Magnetization steps of spins 1/2 on a polyhedron of 12 triangles and 9 quadrilaterals

All 17 sites have spin s = 1/2. H = Σ J Sᵢ·Sⱼ over 36 bonds:
J = 1 on the path 1–2–…–17, 1–4, 1–6, 2–7, 2–13, 3–13, 3–15, 4–15, 5–8, 5–15, 6–8, 7–13, 8–10, 8–17, 9–12, 9–13, 10–17, 11–16, 12–14, 14–16, 15–17
Bound the lowest energy E(S) of each total spin. With M the total Sᶻ, which M are provably the ground state's in H − hM?

Bounds on E(S) are rounded outwards (lower ones down, upper ones up). Gaps, steps and percentages come from the printed numbers.

The polarized state has E(17/2) = 36×0.25 = 9. A magnon Σ uᵢS⁻ᵢ lowers this by ε if εuᵢ = Σⱼ J sⱼ(uᵢ − uⱼ). Here Σⱼ J sⱼ is 1.5 on {1,11}, 2 on {2…7,9,10,12,14,16,17} and 3 on {8,13,15}, which leads to ε(ε − 1)²(ε − 3/2)²(ε − 5/2)⁴(ε − 7/2)²(ε − 4)(ε² − (9/2)ε + 17/4)(ε³ − (11/2)ε² + (33/4)ε − 3) = 0. The largest ε is 4. Magnons are bosons whose hard cores and SᶻSᶻ repulsion (J > 0) only raise the energy, so E(17/2 − k) ≥ 9 − 4k, and ε is the saturation field. A mode with this ε has u = 1 on {3,5,7,9,14,17} and −2 on {8,13,15}, and 0 elsewhere.

For S = 11/2, split H − 3.5M into solvable pieces and their symmetry images, whose minima add up to a lower bound. S(A) sums the spins on the sites A, and a ⊗ b → c gives the sizes of two spins and of their sum. M′ is a piece's own M:
  0.5 S₈·S(5,7,9,17) − 0.5M′ is least at 1/2 ⊗ 2 → 3/2: 0.5×(−1.5) − 0.5×(3/2) = −1.5; likewise S₁₃·S(3,7,9,14) and S₁₅·S(3,5,14,17)
  0.25 S(2,3,13)² − 0.75M′ is least at spin 1/2: 0.25×0.75 − 0.75×(1/2) = −0.1875 [12 images]
  0.5 S(1,3)·S(2,4) − M′ is least at 1 ⊗ 1 → 1: 0.5×(−1) − 1×1 = −1.5 [6 images]
Bonds in several pieces get their full J: 2×0.5 = 1 on 1–2, 2–3, 2–13, 3–13 (and bonds equivalent by symmetry). The pieces' fields total 3×1 = 3 on 1, 11; 2×1 + 2×0.75 = 3.5 on 2, 4, 6, 10, 12, 16; 1 + 2×0.75 + 2×0.5 = 3.5 on 3, 5, 7, 9, 14, 17; 4×0.75 + 0.5 = 3.5 on 8, 13, 15. The field missing on single spins costs at most 2×0.5×(1/2) = 0.5. Subtract the squares' s(s+1) terms, 6.75. The sum is −3×1.5 − 12×0.1875 − 6×1.5 − 0.5 − 6.75 = −23, so at M = S, E(S) ≥ −23 + 3.5S.

A moment bound minimizes ⟨H⟩ requiring only ⟨O†O⟩ ≥ 0 for spin polynomials O of a given degree, and that S² acts as S(S+1) in the moments used. From degree 2 it also uses two facts about a sector's lowest state: ⟨[H, Sᵢ·Sⱼ×Sₖ]⟩ = 0, and ⟨[O, [H, O]]⟩ ≥ 0 for O = Σ c Sᵢ·Sⱼ. At S = 11/2 the sizes are 21 (<0.1 s) and 704 (2 s) moments. Certified bounds on E(S), with the pieces retuned for each S:
S | multiplets | magnons ≥ | pieces ≥ | degree 1 ≥ | degree 2 ≥ | trial ≤
15/2 | 16 | 5.000 | 4.685 | −5.626 | 4.999 | 5.000
13/2 | 119 | 1.000 | 0.370 | −8.626 | 1.303 | 1.403
11/2 | 544 | −3.000 | −3.725 | −11.211 | −1.789 | −1.687
9/2 | 1700 | −7.000 | −7.059 | −13.370 | −4.321 | −3.973
7/2 | 3808 | −11.000 | −9.938 | −15.118 | −6.427 | −6.154
5/2 | 6188 | −15.000 | −11.084 | −16.468 | −7.986 | −7.596
3/2 | 7072 | −19.000 | −11.500 | −17.427 | −9.111 | −8.813
1/2 | 4862 | −23.000 | −11.500 | −18.001 | −9.763 | −9.615

Relative to the spectrum's width, about 9 + 9.615 = 18.615, the worst gaps to the trial energies are 72% for magnons (at S = 1/2), 20% for pieces (at S = 7/2), 57% for degree 1 (at S = 15/2) and 2.1% for degree 2 (at S = 5/2).

M = S is lowest wherever its trial energy − hS is below the lower bound − hS′ of every other spin S′. That proves these steps below saturation:
  M = 1/2 between h = 0 and −9.111 + 9.615 = 0.504
  M = 7/2 between h = −6.154 + 7.986 = 1.832 and −4.321 + 6.154 = 1.833
  M = 11/2 between h = −1.687 + 4.321 = 2.634 and 1.303 + 1.687 = 2.99
  M = 13/2 between h = 1.403 + 1.789 = 3.192 and 5 − 1.403 = 3.597
  M = 15/2 between h = 5 − 1.303 = 3.697 and 9 − 5 = 4
The widest of these, at 1/17 of the full M, spans 13% of the saturation field. The table leaves M = 3/2, 5/2 and 9/2 undecided.